Four estimates tested against bounds for two bosons and an impurity on a star with four arms

The bonds ⟨ij⟩ are 1–2, 1–3, 1–4, 1–5. Two bosons hop with amplitude −t and an impurity with −t′. Two bosons on one site have energy U, and each boson on the impurity's site adds V. On which side of the lowest eigenvalue E₀ do the usual estimates from three moments of a state φ fall?
  (a) t = 2; t′ = 1; U = −4; V = 2; φ is built from a configuration of lowest energy
  (b) t = 2; t′ = 4; U = 3; V = 3; φ is built from a configuration of lowest energy

Bounds are rounded outwards (lower ones down, upper ones up), while estimates and Ritz values are rounded to the nearest. Percentages come from the rounded numbers as printed.

(a) Let ψ depend on the particles' sites, in the order named. No off-diagonal element is positive, so by Perron–Frobenius some ground state is nonnegative and has every symmetry. Up to the site permutations (2 3 4 5) and (2 3), and exchanging the bosons, the amplitudes (with their weights) are ψ₁ on [1,1,1] (1), ψ₂ on [1,1,2] (4), ψ₃ on [1,2,1] (8), ψ₄ on [1,2,2] (8), ψ₅ on [1,2,3] (24), ψ₆ on [2,2,1] (4), ψ₇ on [2,2,2] (4), ψ₈ on [2,2,3] (12), ψ₉ on [2,3,1] (12), ψ₁₀ on [2,3,2] (24), ψ₁₁ on [2,3,4] (24). The weight w counts the configurations that share an amplitude. H is symmetric for the squared norm Σ wψ², and ⟨H⟩ = Σ wψ(Hψ)/Σ wψ². On the amplitudes, H acts as
  (Hψ)₁ = −4ψ₂ − 16ψ₃
  (Hψ)₂ = −ψ₁ − 4ψ₂ − 4ψ₄ − 12ψ₅
  (Hψ)₃ = −2ψ₁ + 2ψ₃ − ψ₄ − 3ψ₅ − 2ψ₆ − 6ψ₉
  (Hψ)₄ = −2ψ₂ − ψ₃ + 2ψ₄ − 2ψ₇ − 6ψ₁₀
  (Hψ)₅ = −2ψ₂ − ψ₃ − 2ψ₈ − 2ψ₁₀ − 4ψ₁₁
  (Hψ)₆ = −4ψ₃ − 4ψ₆ − ψ₇ − 3ψ₈
  (Hψ)₇ = −4ψ₄ − ψ₆
  (Hψ)₈ = −4ψ₅ − ψ₆ − 4ψ₈
  (Hψ)₉ = −4ψ₃ − 2ψ₁₀ − 2ψ₁₁
  (Hψ)₁₀ = −2ψ₄ − 2ψ₅ − ψ₉ + 2ψ₁₀
  (Hψ)₁₁ = −4ψ₅ − ψ₉

φ = (0, 1, 0, 0, 0, 0, 0, 0, 0, 0, 0) has Hφ = (−4, −4, 0, −2, −2, 0, 0, 0, 0, 0, 0) and H²φ = (16, 52, 16, 4, 8, 0, 8, 8, 0, 8, 8). Its means of H, H² and H³ are −16/4, 208/4, −1344/4, so its energy is η = −4, with variance σ² = 36 and third central moment κ = 160. In the span of φ and Hφ, the Ritz values are η + y ± √(y² + σ²) with y = κ/(2σ²), here −16/9 ± √(400/81 + 36) ≈ −8.176, 4.621, and φ's squared overlap with the lower state is p = [1 + y/√(y² + σ²)]/2 ≈ 0.674.

For any positive ψ, the lowest level is a weighted average of the entry-by-entry ratios Hψ/ψ, as the overlap of ψ with that nonnegative ground state shows. So the least ratio is a lower bound (Barta), while ⟨H⟩ is an upper bound. ψ = (56, 54, 24, 15, 20, 23, 8, 16, 12, 7, 9) gives Hψ = (−600, −572, −257, −160, −214, −244, −83, −167, −128, −68, −92), with ratios of about −10.71, −10.59, −10.71, −10.67, −10.7, −10.61, −10.375, −10.44, −10.67, −9.71, −10.22. The least gives E₀ ≥ −75/7 ≥ −10.7143, and ⟨H⟩ = (−33600 − 123552 − 49344 − 19200 − 102720 − 22448 − 2656 − 32064 − 18432 − 11424 − 19872)/(3136 + 11664 + 4608 + 1800 + 9600 + 2116 + 256 + 3072 + 1728 + 1176 + 1944) ≤ −10.5915.

Hence −10.7143 ≤ E₀ ≤ −10.5915, a gap of 1.9% of the trial energy's depth below the best unsymmetrized configuration (at −4). Numerically (uncertified) E₀ ≈ −10.5948, so the lower bound has 97% of the slack.

Set against that enclosure, the estimates from φ (with the Ritz values and p unrounded) are
  Weinstein, η − σ: −10.000, above E₀
  Temple, η − σ²/(β − η) with the upper Ritz value for β: −8.176, above E₀
  Davidson, which multiplies the lower Ritz value's gain on η by 2 − p: −9.539, above E₀
  connected moments, η − σ⁴/κ: −12.100, below E₀
Temple's formula has returned the lower Ritz value, an upper bound: it needs a β that is at most the second level. Weinstein's interval η ± σ always holds some level, but here not the lowest.

(b) Now
  (Hψ)₁ = 9ψ₁ − 16ψ₂ − 16ψ₃
  (Hψ)₂ = −4ψ₁ + 3ψ₂ − 4ψ₄ − 12ψ₅
  (Hψ)₃ = −2ψ₁ + 3ψ₃ − 4ψ₄ − 12ψ₅ − 2ψ₆ − 6ψ₉
  (Hψ)₄ = −2ψ₂ − 4ψ₃ + 3ψ₄ − 2ψ₇ − 6ψ₁₀
  (Hψ)₅ = −2ψ₂ − 4ψ₃ − 2ψ₈ − 2ψ₁₀ − 4ψ₁₁
  (Hψ)₆ = −4ψ₃ + 3ψ₆ − 4ψ₇ − 12ψ₈
  (Hψ)₇ = −4ψ₄ − 4ψ₆ + 9ψ₇
  (Hψ)₈ = −4ψ₅ − 4ψ₆ + 3ψ₈
  (Hψ)₉ = −4ψ₃ − 8ψ₁₀ − 8ψ₁₁
  (Hψ)₁₀ = −2ψ₄ − 2ψ₅ − 4ψ₉ + 3ψ₁₀
  (Hψ)₁₁ = −4ψ₅ − 4ψ₉

φ = (0, 0, 0, 0, 1, 0, 0, 0, 0, 0, 0) has Hφ = (0, −12, −12, 0, 0, 0, 0, −4, 0, −2, −4) and H²φ = (384, −36, −36, 84, 100, 96, 0, −12, 96, −6, 0). Its means of H, H² and H³ are 0/24, 2400/24, 6048/24, so η = 0, with σ² = 100 and κ = 252. The Ritz values are 63/50 ± √(3969/2500 + 100) ≈ −8.819, 11.339, and p ≈ 0.563.

ψ = (46, 30, 35, 17, 21, 17, 6, 9, 24, 11, 13) gives Hψ = (−626, −414, −485, −227, −292, −221, −82, −125, −332, −139, −180), with ratios of about −13.61, −13.8, −13.86, −13.35, −13.90, −13, −13.67, −13.89, −13.83, −12.64, −13.85. The least gives E₀ ≥ −292/21 ≥ −13.9048, and ⟨H⟩ = (−28796 − 49680 − 135800 − 30872 − 147168 − 15028 − 1968 − 13500 − 95616 − 36696 − 56160)/(2116 + 3600 + 9800 + 2312 + 10584 + 1156 + 144 + 972 + 6912 + 2904 + 4056) ≤ −13.7194.

Hence −13.9048 ≤ E₀ ≤ −13.7194, a gap of 1.4% of the trial energy's depth below the best unsymmetrized configuration (at 0). Numerically E₀ ≈ −13.7269, so the lower bound has 96% of the slack.

Set against that enclosure, the estimates from φ (with the Ritz values and p unrounded) are
  Weinstein: −10.000, above E₀
  Temple: −8.819, above E₀
  Davidson: −12.677, above E₀
  connected moments: −39.683, below E₀